Size consistency of a 2-RDM bound: 2 electrons in 2 orbitals of guanidine with the three bonds at C each 40° out of plane, far from two S–H σ bonds of hydrogen sulfide with its H2–S–H3 angle at 180°

A. Guanidine (CH₅N₃, SMILES NC(N)=N, with its heavy atoms numbered from the left), with the three bonds at C each 40° out of plane. Bond lengths in Å: C–N4 1.27. We keep 2 electrons in 2 localized RHF/6-31G orbitals, and freeze the other 30. Filled in the mean field: 1 = sp(C) − sp(N4). Empty: 2 = π*(C–N4).

B. Hydrogen sulfide (H₂S, SMILES S), with its H2–S–H3 angle set to 180°. Bond lengths in Å: S–H2, S–H3 1.33. We keep 4 electrons in 4 delocalized RHF/6-31G orbitals, named by their main parts, and freeze the other 14. Filled in the mean field: 3 = σ(S–H2) + σ(S–H3), 4 = σ(S–H2) − σ(S–H3). Empty: 5 = σ*(S–H2) + σ*(S–H3), 6 = σ*(S–H2) − σ*(S–H3).

H = Σ h_pq E_pq + ½ Σ (pq|rs)(E_pq E_rs − δ_qr E_ps), where E_pq = a_p†a_q + b_p†b_q, and a and b annihilate up and down electrons. Our bounds are for this finite model, defined by these rounded integrals, with h_pq = h_qp, (pq|rs) = (qp|rs) = (rs|pq) and all others zero. All energies are in millihartree.
h11 = −991, h22 = −617, h33 = −2234, h44 = −1920, h55 = −1397, h66 = −1055, h12 = 81, h35 = −136, h46 = −127
(11|11) = 547, (11|22) = 431, (22|22) = 581, (33|33) = 484, (33|44) = 451, (33|55) = 408, (33|66) = 449, (44|44) = 471, (44|55) = 432, (44|66) = 463, (55|55) = 436, (55|66) = 447, (66|66) = 479
(12|12) = 120, (34|34) = 132, (35|35) = 68, (36|36) = 48, (45|45) = 106, (46|46) = 90, (56|56) = 162
(11|12) = −81, (22|12) = 90, (33|35) = 56, (33|46) = 66, (44|35) = −2, (44|46) = 14, (55|35) = −19, (55|46) = −28, (66|35) = 2, (66|46) = 4
(34|36) = 19, (34|45) = −82, (34|56) = 125, (35|46) = 70, (36|45) = 38, (36|56) = −18, (45|56) = −119

A and B are so far apart that they don't interact, but we treat them as one system, with one electron added, so N = 7. Does the error of a lower bound add over the two, and how cheaply can we bound the energy E of the lowest doublet to within 1, using no density matrix that covers a whole molecule? The variational 2-RDM (two-electron reduced density matrix) lower bound, or bootstrap, is a semidefinite program. Its unknowns are the one- and two-body moments (expectation values), and it minimizes ⟨H⟩ under conditions that the true state meets. The moments that it finds, the minimizer, need not be those of any state. They can be taken real, and averaged over spin rotations, the changes of orbitals' signs that leave H unchanged and a common phase of A's orbitals. For an open shell, averaging over rotations makes the program smaller but the bound weaker. We start with the sum rules ⟨N⟩ = 7, ⟨E_pq N⟩ = 7⟨E_pq⟩ and ⟨S²⟩ = ¾, and with ⟨O†O⟩ ≥ 0 for every O that removes two electrons (the P condition), adds two (Q) or moves one (G). At each step we try further conditions, going on to larger ones, up to a limit, if none gains much. We shortlist them by their results, and from that list keep the cheapest that meets the target, or else the cheapest that gains at least three quarters as much as the best.

For orbital 1, say, n1 = E11, m1 = 2 − n1, q1 = n1 − 1, S1 is its spin, and z1, s1 and d1 project on zero, single and double occupation. A configuration lists the number of electrons in each orbital. The upper bound comes from a trial state, here the lowest doublet eigenvector, at −7195.18. Its main configurations, with their weights rounded down, are 202210 92.7%, 022210 3.0%, 202111 2.1%, 112210 1.1%, 202012 0.30%, 201220 0.24%. Numbers are computed in floating point unless they are called proved. Proved bounds are rounded outwards. Unproved energies and gains can be off by 1 in their last digit, as we round them so that they add up. Working uses the printed numbers, an expectation value given without working uses the unrounded moments, and a 0 may be a small number rounded.

The best way to share the electrons is A with 2 electrons and spin 0, at −1456.90, and B with 5 electrons and spin ½, at −5738.28. On each alone, P, Q and G leave gaps of 0.00 and 1.36, which add up to 1.36. H has no terms that link A and B, so equally good minimizers can differ in the moments that do, and a difference or violation there may cost no energy.

Step 1. P, Q and G give −7224.89, which leaves a gap of 29.71. We show a few of the moments, rounded, in units of 10⁻³. We mostly pick ones that differ a lot from the trial state's, or that a test below depends on.
moment | meaning | trial state | minimizer
n2 | electrons in π*(C–N4) of A | 75 | 500
q5 | excess electrons in orbital 5 | 4 | −260
s5 | orbital 5 singly occupied | 995 | 724
m4q5 | holes in orbital 4 times excess electrons in orbital 5 | 2 | 93
E54² | a pair from orbital 4 to orbital 5 | 0 | −147
E65² | a pair from orbital 5 to orbital 6 | 1 | 12
E43E65 | electrons from orbital 3 to orbital 4 and from orbital 5 to orbital 6 | −3 | −35
Against the trial state, the minimizer changes the terms of H that move no electrons by −0.8. Among the others, it saves most on moving a pair from orbital 4 to orbital 5 (−15.6), then two electrons from orbitals 3 and 4 to orbitals 5 and 6 (−9.0), then two electrons from orbitals 3 and 5 to orbitals 4 and 6 (−7.7).

From the trial state to the minimizer, A's mean number of electrons goes 2.0000 → 2.3494, its variance 0.0000 → 0.0442 and its squared spin 0.0000 → 0.3994. A's energy changes by +29.50, and B's by −59.21.

At each step we separately build a bound on each molecule's own energy, and may reserve a numbered test for one of them, even if other kinds of test promise more. To find the other numbered tests, we scan thousands of simple inequalities at the minimizer, and pick a few that it breaks, favouring short ones with a large estimated gain. For contrast, we sometimes add one that it meets.

Erdahl's T2 condition is ⟨O†O + OO†⟩ ≥ 0 for any sum O of products of a creator followed by two annihilators. The three-body terms cancel.
(1) This tests the amplitude for moving two electrons from orbitals 3 and 5 to orbitals 4 and 6 with the T2 operators u = E65a5, v = E34a5 and w = E35a4, writing (u,v) for ⟨u†v + vu†⟩.
(u,u) = ⟨½ + ½ q5 − ½ s5 − ½ q5n6⟩ = 500 + ½(−260) − ½(724) − ½(2) = 7
(v,v) = ⟨½ m3 + ½ m4 − ½ m3m4 + ½ m3q5 − ½ m4q5 − 2 S3·S4⟩ = ½(16) + ½(113) − ½(8) + ½(6) − ½(93) − 2(−4) = 25
(w,w) = ⟨½ m3 + ½ m4 − ½ m3m4 + ½ m3q5 − ½ m4q5 − 2 S3·S5⟩ = ½(16) + ½(113) − ½(8) + ½(6) − ½(93) − 2(−4) = 25
(u,v) = ⟨½ E43E65⟩ = ½(−35) = −17.5
(u,w) = ⟨−½ E43E65 − ½ E63E45⟩ = −½(−35) − ½(7) = 14
(v,w) = ⟨−¼ m3 − ¼ m4 + ¼ m3m4 − ¼ m3q5 + ¼ m4q5 + S3·S4 + S3·S5 − S4·S5⟩ = −¼(16) − ¼(113) + ¼(8) − ¼(6) + ¼(93) + (−4) + (−4) − (−12) = −4.5
For O = 3u + v − w, (O,O) = 9(7) + 25 + 25 + 6(−17.5) − 6(14) − 2(−4.5) = −67, which is impossible. The trial state gives 52. Mixing in 67/119 ≈ 56% of the trial state would repair it, so alone it can close at most that much of the gap.

(2) An orbital that is empty or doubly occupied acts as a spin ½ (Anderson's pseudospin), which adding a pair flips. W = ¼[(n5 − 1)(n6 − 1) + (E56² + E65²)] is a product of the pseudospins of orbitals 5 and 6. It is ¼ or −¾ if neither is singly occupied, and otherwise 0. So W ≤ ¼(1 − s5).
⟨¼(1 − s5) − W⟩ = ⟨¼ + ¼ q5 − ¼ s5 − ¼ q5n6 − ½ E65²⟩ = 250 + ¼(−260) − ¼(724) − ¼(2) − ½(12) = −2.5, which is impossible. The trial state gives 1.2.

(3) Let F be the part of H on molecule B.
Diagonalizing it for each number of electrons and spin that can occur there, and rounding down to eighths, shows that F is at least: (0, 0) 0, (1, ½) −2255.625, (2, 0) −4024.625, (2, 1) −3846.25, (3, ½) −5155.25, (3, 3/2) −4566.25, (4, 0) −5842.5, (4, 1) −5496.875, (4, 2) −4562, (5, ½) −5738.375, (5, 3/2) −5016.625, (6, 0) −5190, (6, 1) −4789.75, (7, ½) −3800.875, (8, 0) −1954.
With X = n3 + n4 + n5 + n6 − 5, it follows that F ≥ L = −5738.5 + 104 X. This is a subsystem constraint.
As plain numbers, the minimizer has ⟨F⟩ = −5797.49 and ⟨X⟩ = −0.3494, so ⟨F − L⟩ = −5797.49 + 5738.5 − 104(−0.3494) ≈ −22.65, which is impossible. The trial state gives 0.22.

T1 is like T2, but for products of three annihilators. Braces limit O to some orbitals. Three sets in braces give the orbitals for each of O's three factors. Doublet or quartet limits O to that spin. We can ask that a few orbitals have a positive reduced density matrix, with only the electron numbers and spins that the other orbitals can complete. Its higher moments are new unknowns, shared with any other condition on those orbitals. A triangle inequality says that the probabilities of an occupation pattern on three spin orbitals and of its opposite have a nonnegative sum.
A condition's cost is its number of Lagrange multipliers: one for an equation or inequality, and r(r + 1)/2 for each spin block with r rows, which makes 2034 for P, Q and G. Its least eigenvalue is that of its matrix at the current minimizer, in the moments' units, with a row for each distinct product of operators. Its gain is the rise in the bound when we add it and solve again. A density matrix has a row for each allowed state. Higher moments are chosen to make the least eigenvalue as large as possible, even where kept conditions share them.
We usually include T1 or T2 on one whole molecule, drawn at random. To search for good orbitals for another condition, we estimate the gains of many choices, solve with up to three of the most promising, and list the best. Other candidates may just take the orbitals of a numbered test. In all we solve with 16 conditions, and list 10.
condition | cost | least eigenvalue | gain
(3) alone | 1 | – | 22.04
(1) alone | 1 | – | 0.25
T1 on {1,2} | 3 | −48 | 21.72
density matrix of {5,6} | 15 | −1.1 | 0.28
(2) for every choice of orbitals | 30 | – | 0.08
quartet T1 on {1,3,4,5,6} | 55 | −12 | 6.62
density matrix of {4,5,6} | 104 | −2.6 | 21.29
quartet T2 on {4,5,6}†{3,5,6}{4,5,6} | 171 | −13 | 4.01
T1 on {1,2,4,6} | 220 | −48 | 21.76
all triangle inequalities | 440 | −44 | 20.53
We keep (3) alone, and the gap falls to 7.67.

Step 2. The unit is now 10⁻⁴.
moment | meaning | trial state | minimizer
d2 | π*(C–N4) of A doubly occupied | 318 | 240
n2 | electrons in π*(C–N4) of A | 753 | 4953
s5 | orbital 5 singly occupied | 9953 | 7424
m1n2 | holes in orbital 1 times electrons in π*(C–N4) of A | 1390 | 3056
E54² | a pair from orbital 4 to orbital 5 | −1 | −1459

A's mean number of electrons goes 2.0000 → 2.3397, its variance 0.0000 → 0.0287 and its squared spin 0.0000 → 0.4015. A's energy changes by +27.87, and B's by −35.54.

(4) X = n2 − m1, the electrons in molecule A less 2, takes integer values, so X² ≥ X.
⟨X⟩ = ⟨n2 − m1⟩ = 4953 − 1556 = 3397
⟨X²⟩ = ⟨m1 + n2 + 2 z1 + 2 d2 − 2 m1n2⟩ = 1556 + 4953 + 2(283) + 2(240) − 2(3056) = 1443
⟨½X(X − 1)⟩ = ½(1443) − ½(3397) = −977, which is impossible. The trial state gives 0.

(5) Let T = S3 + S5 + S6, the spin of orbitals 3, 5 and 6, and X = s5 − s3 − s6. If just 5 is singly occupied, X = 1 and a spin is left over, so T² ≥ ¾. Otherwise X ≤ 0. So T² ≥ ¾X.
⟨T² − ¾X⟩ = ⟨(3/2) s3 + (3/2) s6 + 2 S3·S5 + 2 S3·S6 + 2 S5·S6⟩ = (3/2)(231) + (3/2)(159) + 2(−56) + 2(−3) + 2(−153) = 161, so it holds. The trial state gives 357.

(6) An odd number of electrons in orbitals 4 and 6 leaves a net spin. With Y = 2 m1 − 2 n2 − m4 + n6 + 1 and T = S4 + S6, Y + 2Tz is odd, so its square is at least 1, and averaging over rotations gives 3Y² + 4T² ≥ 3.
⟨Y²⟩ = ⟨1 + 8 m1 − m4 + 3 n6 + 8 z1 + 8 d2 + 2 z4 + 2 d6 − 8 m1n2 − 4 m1m4 + 4 m1n6 + 4 n2m4 − 4 n2n6 − 2 m4n6⟩ = 10000 + 8(1556) − 1361 + 3(672) + 8(283) + 8(240) + 2(391) + 2(257) − 8(3056) − 4(690) + 4(529) + 4(1022) − 4(924) − 2(1088) = 1707
⟨T²⟩ = ⟨¾ s4 + ¾ s6 + 2 S4·S6⟩ = ¾(578) + ¾(159) + 2(−47) ≈ 459
⟨3Y² + 4T² − 3⟩ = 3(1707) + 4(459) − 30000 = −23043, which is impossible. The trial state gives 1757.

We solve with 16 conditions, and list 10.
condition | cost | least eigenvalue | gain
(4) alone | 1 | – | 7.45
(6) alone | 1 | – | 3.50
T1 on {1,2} | 3 | −530 | 7.45
(4) for every choice of orbitals | 15 | – | 7.45
T1 on {1,2,3} | 37 | −530 | 7.45
quartet T1 on {1,3,4,5,6} | 55 | −143 | 0.00
quartet T2 on {1,2,4,6}†{4,6}{5,6} | 78 | −143 | 0.00
density matrix of {4,5,6} | 104 | −24 | 1.80
T1 on {1,2,4,6} | 220 | −530 | 7.45
T1 on {3,4,5,6} | 220 | −386 | 6.31
The last addition has cut the gain of quartet T1 on {1,3,4,5,6} from 6.62 to 0.00. We keep (4) alone, and the gap falls to 0.22.

In place of our additions, the density matrices of {1,2} and {3,4,5,6} would treat each molecule exactly, cost 861 and leave 0.00. Since H conserves A's number of electrons, we could also fix it with further sum rules, and take the least of the bounds for all possible numbers. For those nearest the trial state's, P, Q and G alone then give −6197.67 for 1, −7200.34 for 2 and −7172.05 for 3.

T2′ extends T2 by letting each of its two squares add its own single annihilators, on any of the same orbitals, to O.
Our two additions cost 2, and meet the target. Leaving out each addition in turn would lose 7.72 and 7.45. For comparison, P, Q and G would leave 1.57 with all of T1 at a cost of 2695, or 18.48 with all of T2′ at a cost of 30201.

For the member of the multiplet with Sz = S, which S₊ annihilates, instead of the average over rotations, P, Q and G alone would cost 5772 and leave an energy gap of 9.58.

For the conditions that we kept, the Lagrange multipliers write H as a constant plus terms with nonnegative expectation values (a sum-of-squares certificate, too long to print). Rounding them and the trial state, checking in exact arithmetic and rounding the result outwards proves −7195.40 ≤ E ≤ −7195.18.
Evaluating the certificate in the trial state shows where the remaining gap is, rounded so as to add up: 0.22 in (3). The other conditions have under 0.01 each.